The occupation of 2π in AlB from energy bounds alone

AlB has a bond of 2.49 Å, with z pointing from Al to B. Ĥ is the Coulomb Hamiltonian of 6 electrons (12 more are frozen) in 8 orbitals: 5σ² 6σ² 7σ² of Hartree–Fock (RHF) in cc-pVTZ, and the 5 virtual combinations closest to the STO-3G space. Its rounded integrals define a finite-basis problem, not the continuum one. Energies are in mEh, with totals counted from E(RHF) = −266.418 Eh. The Fock levels are 5σ −539 (71% on B), 6σ −375 (64% on Al), 7σ −231 (58% on B), 2π 171 (78% on B), 3π 264 (78% on Al) and 8σ 373 (63% on Al). Percentages are uncertified weights of orbitals on atoms and, below, of vectors in excitations i → a of the RHF determinant (only the largest are listed).

ψ is the lowest of 328 ¹A₁ states (in C₂v), and A is the occupation of 2π, the number of electrons in that shell. Operators are projected on these states. Enclose ⟨A⟩ in ψ from the concavity of the lowest energy of Ĥ + λA, using a sharp floor under the second level and these trial states, found anew at each λ in fixed orbitals: configuration interaction truncated by excitation rank. Bounds are rounded outwards. Widths are taken from the printed bounds; other table entries, intermediate steps and diagnostics use unrounded values.

As exceptions, the worked example's bounds on ⟨A⟩, its δ, each λ* and ratios quoted in the text come from the printed numbers. The Ritz bound U is rounded up, and Temple's L down.

The RHF value is 0. A's spectrum lies between A₋ = 0 and A₊ = 4. With ψ as a trial state, the lowest ¹A₁ level of Ĥ + λA obeys E₀(λ) ≤ E₀(0) + λ⟨A⟩. So ⟨A⟩ is enclosed by a Ritz bound U ≥ E₀(0) and Temple's L = E − σ²/(β − E) ≤ E₀(±λ), where E and σ are a trial state's mean energy and spread. β is the second level (at λ = 0, 69% 7σ² → 2π²) rounded down, and is proved by an untimed Cholesky factorization after lifting the lowest state. λ is in mEh.

CISD (52 functions) has U = −54.7. At λ = 500, L = −38.01 − 45.759²/(378 + 38.01) ≈ −43.1, so ⟨A⟩ ≥ (−43.1 + 54.7)/500 ≈ 0.02. At λ = −50, L = −58.94 − 67.180²/(49 + 58.94) ≈ −100.8, so ⟨A⟩ ≤ (−54.7 + 100.8)/50 ≈ 0.93.
λ | E | σ | β | L | ⟨A⟩
−200 | −204.1 | 161 | −238 | none | –
−100 | −64.7 | 74.9 | −45 | −349.3 | ≤ 2.95
−50 | −58.9 | 67.2 | 49 | −100.8 | ≤ 0.93
−20 | −56.3 | 64.1 | 103 | −82.1 | ≤ 1.37
0 | −54.7 | 62.4 | 138 | −75.0 | –
100 | −48.9 | 56.2 | 274 | −58.7 | ≥ −0.04
200 | −44.9 | 52.2 | 348 | −51.9 | ≥ 0.01
500 | −38.0 | 45.8 | 378 | −43.1 | ≥ 0.02
1000 | −32.6 | 41.3 | 384 | −36.8 | ≥ 0.01

Summed over excited states, the uncertified curvature −E₀″(0) is χ = 2×0.0847²/327 (30% 6σ 7σ → 2π²) + 2×0.162²/553 (22% 5σ 7σ → 2π²) + 2×0.121²/622 (53% 5σ → 8σ) + 2×0.208²/705 (22% 5σ² → 2π²) + … ≈ 0.000471. If the uncertainty δ = U − L(0) = 20.3 and χ stayed constant, ±λ would give a width of 2δ/λ + χλ, which is least, 0.28, at λ* = √(40.6/0.000471) ≈ 290. At the two best λ, though, E − L is 5.0 and 42. Of the actual 0.91, rounding aside, about 86% comes from the errors of L, 6.9% from curvature and the rest from the error of U. Upper bounds E cannot replace L: doing so at λ = ±20 would claim [0.0695, 0.0770], and miss the true 0.0842.

For each trial space, trying round λ in a range set by λ*, the excitation gap and A's spread, and with the width in units of 0.0842, the distance from RHF's 0 to the uncertified true 0.0842:
trial | dimension | ms each | δ | λ* | best λ tried | lower | upper | width
RHF | 1 | <0.1 | 320 | 1200 | 1000, −50 | A₋ | A₊ | 48
CISD | 52 | 0.2 | 20 | 290 | 500, −50 | 0.02 | 0.93 | 11
CISDT | 118 | 0.4 | 18 | 280 | 500, −50 | 0.02 | 0.84 | 9.7
CISDTQ | 253 | 2 | 0.37 | 40 | 50, −20 | 0.069 | 0.114 | 0.53
CISDTQ5 | 310 | 3 | 0.32 | 37 | 50, −20 | 0.070 | 0.111 | 0.49

From CISD to CISDTQ5, δ shrinks 62-fold and the width 22-fold. The largest changes of occupation from RHF are 5σ −0.059, 6σ −0.063, 7σ −0.036, 2π +0.084 and 3π +0.048 (uncertified).

Varying Al–B, with new orbitals but λ kept near its best value above, CISDTQ5 gives:
Al–B | RHF value | β − U | δ | λ | lower | upper
2.20 Å | 0 | 162 | 0.30 | 50, −20 | 0.071 | 0.115
2.49 Å | 0 | 195 | 0.32 | 50, −20 | 0.070 | 0.111
2.90 Å | 0 | 208 | 0.41 | ±50 | 0.071 | 0.118
3.40 Å | 0 | 198 | 0.58 | ±50 | 0.073 | 0.128
4.00 Å | 0 | 178 | 0.81 | ±50 | 0.072 | 0.138